Consistent marginals for a spin-½ Heisenberg strip with four sites, one triangle and one pentagon per cell

Each cell n ∈ ℤ has spins aₙ, bₙ, cₙ and dₙ of length ½ (ħ = 1), and

H = Σₙ [aₙ·bₙ + aₙ·cₙ + bₙ·cₙ + aₙ·dₙ + dₙ·bₙ₊₁ + bₙ·aₙ₊₁].

Bound the ground-state energy per cell, e, by requiring a cluster's density matrix to look translation invariant.

Gaps and percentages come from the printed, rounded numbers, unless stated otherwise.

On the consecutive sites c₁, d₁, a₂, b₂, c₂, d₂, a₃ (written c₁…a₃), sharing each term equally among its copies gives

K = a₂·b₂ + a₂·c₂ + b₂·c₂ + a₂·d₂ + d₁·b₂ + b₂·a₃,

whose translates add up to H. The sectors of K begin at −2.1289 for total spin ½ (14 multiplets), −2.1289 for 3/2 (14), −1.054 for 5/2 (6) and 1.5 for 7/2 (1). So e ≥ −2.1289 (bounds are verified and rounded outwards). Averaged over translations, the true state has the same reduced density matrix (marginal) on c₁d₁a₂ and c₂d₂a₃, and minimizing ⟨K⟩ under that condition raises the bound to −2.0667. To see what matters, each row below requires one more operator to have the same mean on all its copies in the cluster. Each was picked for its gain and simplicity, from up to 13 tried at that step.

operator | copies' means in the previous optimal density matrix | e ≥ | part of the full gain so far | lost if only this row is dropped (from unrounded values)
cₙ·aₙ₊₁ | 0.02, 0.19 | −2.1221 | 11% | 99.9%
cₙ·dₙ | −0.29, 0.21 | −2.0856 | 70% | 89%
dₙ·aₙ₊₁ | 0.06, −0.09 | −2.0667 | 100% | 30%

The multipliers of these conditions add terms that cancel between translates. Rounded, they give the certificate

K′ = a₂·b₂ + a₂·c₂ + b₂·c₂ + a₂·d₂ + d₁·b₂ + b₂·a₃ − 0.4 c₁·a₂ + 0.4 c₂·a₃ − 0.4 c₁·d₁ + 0.4 c₂·d₂ + 0.25 d₁·a₂ − 0.25 d₂·a₃.

The sectors of K′ begin at −2.064 for total spin ½, −2.06731 for 3/2, −1.033 for 5/2 and 1.5 for 7/2. So e ≥ −2.0674. The last row's −2.0667 uses the multipliers before rounding, in a separate certificate.

On b₁…a₃, equal shares give −2.277, and equal marginals on b₁…a₂ and b₂…a₃ give −1.968.

operator | copies' means in the previous optimal density matrix | e ≥ | part of the full gain so far | lost if only this row is dropped (from unrounded values)
bₙ·cₙ | −0.71, 0.16 | −2.021 | 83% | 43%
cₙ·dₙ | −0.17, 0.19 | −2.002 | 89% | 12%
bₙ·dₙ | −0.04, 0.05 | −1.989 | 93% | 7%
cₙ·aₙ₊₁ | 0.09, 0.22 | −1.973 | 98% | 5%

Rounded, the multipliers of these conditions give

K″ = a₂·b₂ + a₂·c₂ + 0.1 b₁·c₁ + 0.9 b₂·c₂ + a₂·d₂ + d₁·b₂ + 0.5 b₁·a₂ + 0.5 b₂·a₃ − 0.5 c₁·d₁ + 0.5 c₂·d₂ − 0.4 b₁·d₁ + 0.4 b₂·d₂ − 0.2 c₁·a₂ + 0.2 c₂·a₃.

The lowest sectors of K″ begin at −1.959 for total spin 0, −1.969 for 1 and −1.986 for 2. So e ≥ −1.986. The last row's −1.973 uses the multipliers before rounding, and the full −1.968 uses all the conditions, in separate certificates.

Matrix-product states of bond dimension χ give e ≤ −1.400 (χ = 2), −1.700 (χ = 4), −1.741 (χ = 8), −1.779 (χ = 16) and −1.788 (χ = 32). The best product state found has −1.110, so the correlation energy is about 0.678. The table's three lower bounds impose no condition, equal means for the terms of H, and equal marginals. The gap from the third to −1.788 is given relative to the correlation energy.

best cluster tried of each length | states | no condition | terms of H | marginals | gap | time
d₁…a₃ | 64 | −2.1289 | −2.1289 | −2.1288 | 50% | 0.03 s
c₁…a₃ | 128 | −2.1289 | −2.1289 | −2.0667 | 41% | 0.03 s
b₁…a₃ | 256 | −2.277 | −2.021 | −1.968 | 27% | 0.04 s
a₁…a₃ | 512 | −1.985 | −1.926 | −1.901 | 17% | 0.1 s
d₁…a₄ | 1024 | −1.992 | −1.913 | −1.881 | 14% | 0.2 s
d₁…b₄ | 2048 | −2.112 | −1.890 | −1.851 | 9.3% | 0.7 s
b₁…a₄ | 4096 | −2.110 | −1.874 | −1.838 | 7.4% | 4 s

Hence −1.838 ≤ e ≤ −1.788. The lower bound comes from the marginals on b₁…a₄, by a separate certificate that is not printed. On b₁…a₄, operators outside H close 42% of the gap left at −1.874.

uncertified mean (a selection) | optimum on 7 spins | on 12 | trial state
aₙ·bₙ | −0.044 | −0.022 | −0.024
aₙ·cₙ | −0.309 | −0.312 | −0.181
bₙ·cₙ | −0.206 | −0.293 | −0.429
aₙ·dₙ | −0.605 | −0.432 | −0.495
dₙ·bₙ₊₁ | −0.445 | −0.443 | −0.354
bₙ·aₙ₊₁ | −0.458 | −0.336 | −0.305
cₙ·aₙ₊₁ | 0.080 | 0.133 | 0.162
cₙ·dₙ | 0.190 | 0.146 | 0.097

The optimum has entropy 2.54 bits on c₁…a₃ but 2.78 on c₁d₁a₂, a drop that no translation-invariant state can have. On b₁…a₄ the drop is 0.96 bits.